Bound states of a network with seven attractive vertices and two leads

The wires are DG, HJ of length 1; AB, AC, EJ, HK of length 2; BE, CD, CF, FH, GI, IL of length 3. Half-infinite leads start at K (two of them). A continuous ψ has the energy ∫ψ′² + Σαψ(vertex)², with α = −1 at I and K; α = −1/2 at A, B, D, G and J; α = 0 at H and L; α = 2 at C; α = 3 at E and F. Count the levels λ = −κ² below the continuum, and bound them.

Bounds on λ and κ are rounded outwards (lower ones down, upper ones up), and for the supersolution κ coth κℓ is rounded down and κ/sinh κℓ up. Percentages and factors come from the printed bounds, and are rounded up.

For given vertex values, named after the vertices, the least energy is approached with ψ linear on the wires and nearly constant on the leads:

A²/2 + B²/3 + 19C²/6 + 5D²/6 + 23E²/6 + 11F²/3 + 5G²/6 + 11H²/6 − I²/3 + J² − K²/2 + L²/3 − AB − AC − 2BE/3 − 2CD/3 − 2CF/3 − 2DG − EJ − 2FH/3 − 2GI/3 − 2HJ − HK − 2IL/3
= −(1/2)(K + H)² + (1/3)(L − I)² − (2/3)(I + G/2)² + (G − D)² − (1/6)(D + 2C)² + (1/2)(A − B − C)² − (1/6)(B + 3C + 2E)² + (29/6)(C + 6E/29 − 2F/29)² + (249/58)(E + 4F/249 − 29J/249)² + (907/249)(F − 83H/907 + 2J/907)² + (6266/2721)(H − 2719J/6266)² + (1592/3133)J².

With four negative squares, there are exactly four negative levels.

Cutting every wire at its midpoint lowers all levels, and forcing ψ = 0 at a vertex's neighbours raises the lowest. Either way, each attractive vertex is left at the centre of a star, whose κ solves one equation.

vertex | cut star | pinned star
A | κ[2 tanh(κ)] = 1/2, κ ≤ 0.522 | unbound: Σ1/ℓ = 1 ≥ 1/2
B | κ[tanh(κ) + tanh(3κ/2)] = 1/2, κ ≤ 0.475 | unbound: Σ1/ℓ = 5/6 ≥ 1/2
D, G | κ[tanh(κ/2) + tanh(3κ/2)] = 1/2, κ ≤ 0.538 | unbound: Σ1/ℓ = 4/3 ≥ 1/2
I | κ[2 tanh(3κ/2)] = 1, κ ≤ 0.661 | κ[2 coth(3κ)] = 1, κ ≥ 0.429
J | κ[tanh(κ/2) + tanh(κ)] = 1/2, κ ≤ 0.602 | unbound: Σ1/ℓ = 3/2 ≥ 1/2
K | κ[2 + tanh(κ)] = 1, κ ≤ 0.418 | κ[2 + coth(2κ)] = 1, κ ≥ 0.232

So −0.437 ≤ λ₁ ≤ −0.184.

For given vertex values, the least energy plus κ²∫ψ² is a quadratic form. Its matrix Q has the diagonal α + κ×(leads) + Σκ coth κℓ and the off-diagonals −κ/sinh κℓ. At κ = 0.56, (κ coth κℓ, κ/sinh κℓ) is (1.102, 0.950) for ℓ = 1; (0.693, 0.409) for ℓ = 2; (0.600, 0.217) for ℓ = 3. Rounded down and applied to (1, 1, 1, 9, 1, 1, 11, 2, 21, 2, 2, 8), Q gives

A: 0.886×1 − 0.409×(1 + 1) = 0.068
B: 0.793×1 − 0.409×1 − 0.217×1 = 0.167
C: 3.893×1 − 0.409×1 − 0.217×(9 + 1) = 1.314
D: 1.202×9 − 0.217×1 − 0.950×11 = 0.151
E: 4.293×1 − 0.217×1 − 0.409×2 = 3.258
F: 4.200×1 − 0.217×(1 + 2) = 3.549
G: 1.202×11 − 0.950×9 − 0.217×21 = 0.115
H: 2.395×2 − 0.217×1 − 0.950×2 − 0.409×2 = 1.855
I: 0.200×21 − 0.217×(11 + 8) = 0.077
J: 1.295×2 − 0.409×1 − 0.950×2 = 0.281
K: 0.813×2 − 0.409×2 = 0.808
L: 0.600×8 − 0.217×21 = 0.243

Such a positive vector with no negative row (a supersolution) makes Q positive semidefinite, so λ₁ ≥ −0.3136. In general Q has one negative pivot for each level below −κ². Take the pivots from A to L.

At κ = 0.554 they are 0.879, 0.593, 3.63, 1.18, 4.20, 4.18, 0.431, 2.37, 0.081, 0.869, 0.695, 0.0046, and at 0.553 the negative one is L's −0.017, so −0.3070 ≤ λ₁ ≤ −0.3058.
At κ = 0.32 they are 0.633, 0.151, 2.29, 0.928, 3.26, 3.82, −0.081, 2.01, 0.883, 0.551, 0.0025, 0.313, and at 0.319 the negative ones are G's −0.083 and K's −0.00055, so −0.10240 ≤ λ₂ ≤ −0.10176.
At κ = 0.283 they are 0.605, 0.090, 1.46, 0.876, 1.89, 3.72, −0.219, 1.97, 0.221, 0.436, −0.128, 0.017, and at 0.282 the negative ones are G's −0.23, K's −0.14 and L's −0.023, so −0.08009 ≤ λ₃ ≤ −0.07952.
At κ = 0.229 they are 0.569, 0.0088, −16.3, 0.907, 5.77, 3.76, −0.197, 1.91, 0.252, 0.496, −0.256, 0.0042, and at 0.228 the negative ones are C's −20, G's −0.20, K's −0.26 and L's −0.0048, so −0.05245 ≤ λ₄ ≤ −0.05198.

Against those upper bounds, κ² of the deepest cut stars overstates the binding energies by at most 43%, a factor of 3.6, a factor of 3.7 and a factor of 5.6, and the supersolution, with κ set just above the numerical ground state's, overstates the first by at most 2.6%.